Local-energy lower bounds in the S sector of (π⁻, μ⁻, p)

Particle 1 is a pion of mass 1.321, 2 is a muon of mass 1, and 3 is a proton of mass 8.88, idealized as nonrelativistic point charges in continuous space. With ħ, e and the muon's mass set to 1,
H = p₁²/2.642 + p₂²/2 + p₃²/17.76 − 1/r₁ − 1/r₂ + 1/r₁₂,
where r₁ and r₂ are measured from particle 3 and p₃ = −p₁ − p₂.
The S sector has L = 0 and even parity. Its continuum starts at E∞ = −0.57496716…, the 1s energy of (π⁻, p), whose reduced mass is about 1.150. Bound the bottom E₁ of its spectrum from below without knowing any higher level, with gaps relative to |E∞|.

Bounds are rounded outwards (lower ones down, upper ones up). Gaps come from the printed numbers, as does the final percentage, which is rounded up.

Barta's inequality. Take φ = exp(−S), which needn't be normalizable. Writing ψ = φf gives ⟨H⟩ = ∫ |φ|² Σᵢ|∇ᵢf|²/(2mᵢ) + ⟨Hφ/φ⟩, so E₁ is at least the infimum of the local energy Hφ/φ = V + Σᵢ(ΔᵢS − |∇ᵢS|²)/(2mᵢ). The poles of the potential V cancel if S's slope in each distance is exactly that pair's reduced mass times its attraction, here 1.1499343 × 1, (222/247) × 1 and −(1321/2321) × 1. That gives S₀ ≈ 1.14993r₁ + 0.898785r₂ − 0.569151r₁₂ and, with θᵢ the angle at particle i,
Hφ/φ ≈ −1.309 + 0.495 cos θ₁ + 0.512 cos θ₂ − 0.116 cos θ₃.
This is least on a straight line, since a stationary triangle would need all three cosines' coefficients to share a strict sign. With particle 1, 2 or 3 in the middle it is −1.408, −1.442 or −0.186, so E₁ ≥ −1.442. Dropping the repulsion and p₃² gives −1.1605, which is better. From above, 126 Hylleraas terms reach only −0.574911, so the bound is E₁ ≤ E∞ ≤ −0.57496.

Cubic corrections. Take S = S₀ + P/(ℓ² + r₁² + r₂²) with ℓ = 3, where the cubic P leaves those slopes unchanged wherever two particles meet. Hφ/φ is concave in P, so the best P solves a convex problem. Its terms were dropped one at a time, always the one least missed on a sample of triangles. The table admits them in the reverse order, and gives the best bound so far:
term added | E₁ ≥ | gap/|E∞|
r₁(r₂² − r₁₂²) | −1.442 | 1.5
r₁₂² | −1.414 | 1.5
r₂(r₁² − r₁₂²) | −1.129 | 0.96
r₁³ | −1.107 | 0.93
r₂³ | −0.915 | 0.59
r₁₂³ | −0.896 | 0.56
[r₁r₂(r₁ + r₂ − r₁₂) + r₁₂(r₁² + r₂²)/2] | −0.806 | 0.40
r₂² | −0.789 | 0.37
r₁² | −0.768 | 0.34
r₁₂(r₁² − r₂²) | −0.766 | 0.33
With all the terms, ℓ = 0.4 gives −0.899, ℓ = 1 gives −0.836 and ℓ = 8 gives −0.908.

Certificates. Clearing denominators turns Hφ/φ − E into a polynomial of degree 11, and its Bernstein coefficients are checked to be nonnegative on boxes of size and shape that cover all triangles, however large. With P's coefficients rounded, which can cost a little,
P = 0.92r₁₂² − 0.28r₁(r₂² − r₁₂²) − 0.3r₂(r₁² − r₁₂²) proves E₁ ≥ −1.137;
P = 1.2r₁₂² − 0.41r₁³ − 0.39r₂³ − 0.12r₁(r₂² − r₁₂²) − 0.14r₂(r₁² − r₁₂²) proves E₁ ≥ −0.921;
P = 0.9r₁² + 0.81r₂² + 0.79r₁₂² − 0.79r₁³ − 0.75r₂³ − 0.34r₁₂³ − 0.54r₁(r₂² − r₁₂²) − 0.57r₂(r₁² − r₁₂²) + 0.61[r₁r₂(r₁ + r₂ − r₁₂) + r₁₂(r₁² + r₂²)/2] proves E₁ ≥ −0.773. On a few triangles, the local energy of S₀ compares as follows with that for the last P, whose three parts use the unrounded slopes:
r₁, r₂, r₁₂ | Hφ/φ for S₀ | S's three slopes | V | terms linear in S | quadratic term | Hφ/φ
1, 5, 4 | −1.41 | 1.17, 0.139, 0.0594 | −0.95 | 1.05 | −0.59 | −0.49
1, 5, 6 | −0.19 | 1.28, 0.264, −0.0457 | −1.033 | 1.128 | −0.654 | −0.559
2, 1, 1 | −1.44 | 0.828, 0.882, −0.272 | −0.500 | 0.863 | −0.947 | −0.584
2, 3, 4 | −0.49 | 1.03, 0.488, 0.00471 | −0.58 | 0.41 | −0.58 | −0.75
2, 10, 10 | −0.77 | 1.23, 0.0823, 0.0408 | −0.50 | 0.53 | −0.68 | −0.65
3, 4, 5 | −0.60 | 0.880, 0.372, 0.0692 | −0.38 | 0.20 | −0.47 | −0.65
5, 2, 4 | −1.09 | 0.361, 0.892, 0.0483 | −0.45 | 0.52 | −0.52 | −0.45
6, 8, 10 | −0.60 | 0.826, 0.273, 0.0824 | −0.192 | 0.067 | −0.393 | −0.518

What holds the cubic bound down at ℓ = 3. The dual optimum (uncertified) is a distribution over the triangles where Hφ/φ is least. Each row merges nearby triangles and shows the heaviest:
weight | r₁, r₂, r₁₂
54% | 1.98, 2.56, 3.96
15% | 0.833, 0.833, ≈ 0 (flat)
10% | infinitely large, as 1.00 : 1.00 : ≈ 0 (flat)
9% | ≈ 0, 1.99, 1.99 (flat)
7% | infinitely large, as 1.00 : ≈ 0 : 1.00 (flat)
3% | infinitely large, as ≈ 0 : 1.00 : 1.00 (flat)
2% | all others

Higher degrees. Take S = S₀ + P/(ℓ² + r₁² + r₂²)ⁿ, with P of degree 2n + 1 and ℓ from a coarse scan:
n | coefficients | ℓ | E₁ ≥ | gap/|E∞| | seconds
1 | 10 | 3 | −0.766 | 0.33 | 0.8
2 | 40 | 2 | −0.6004 | 0.044 | 5
3 | 98 | 2 | −0.57766 | 0.0047 | 50
So −0.57766 ≤ E₁ ≤ −0.57496. That doesn't decide whether the μ⁻ binds, but any binding is under 0.47% of |E∞|.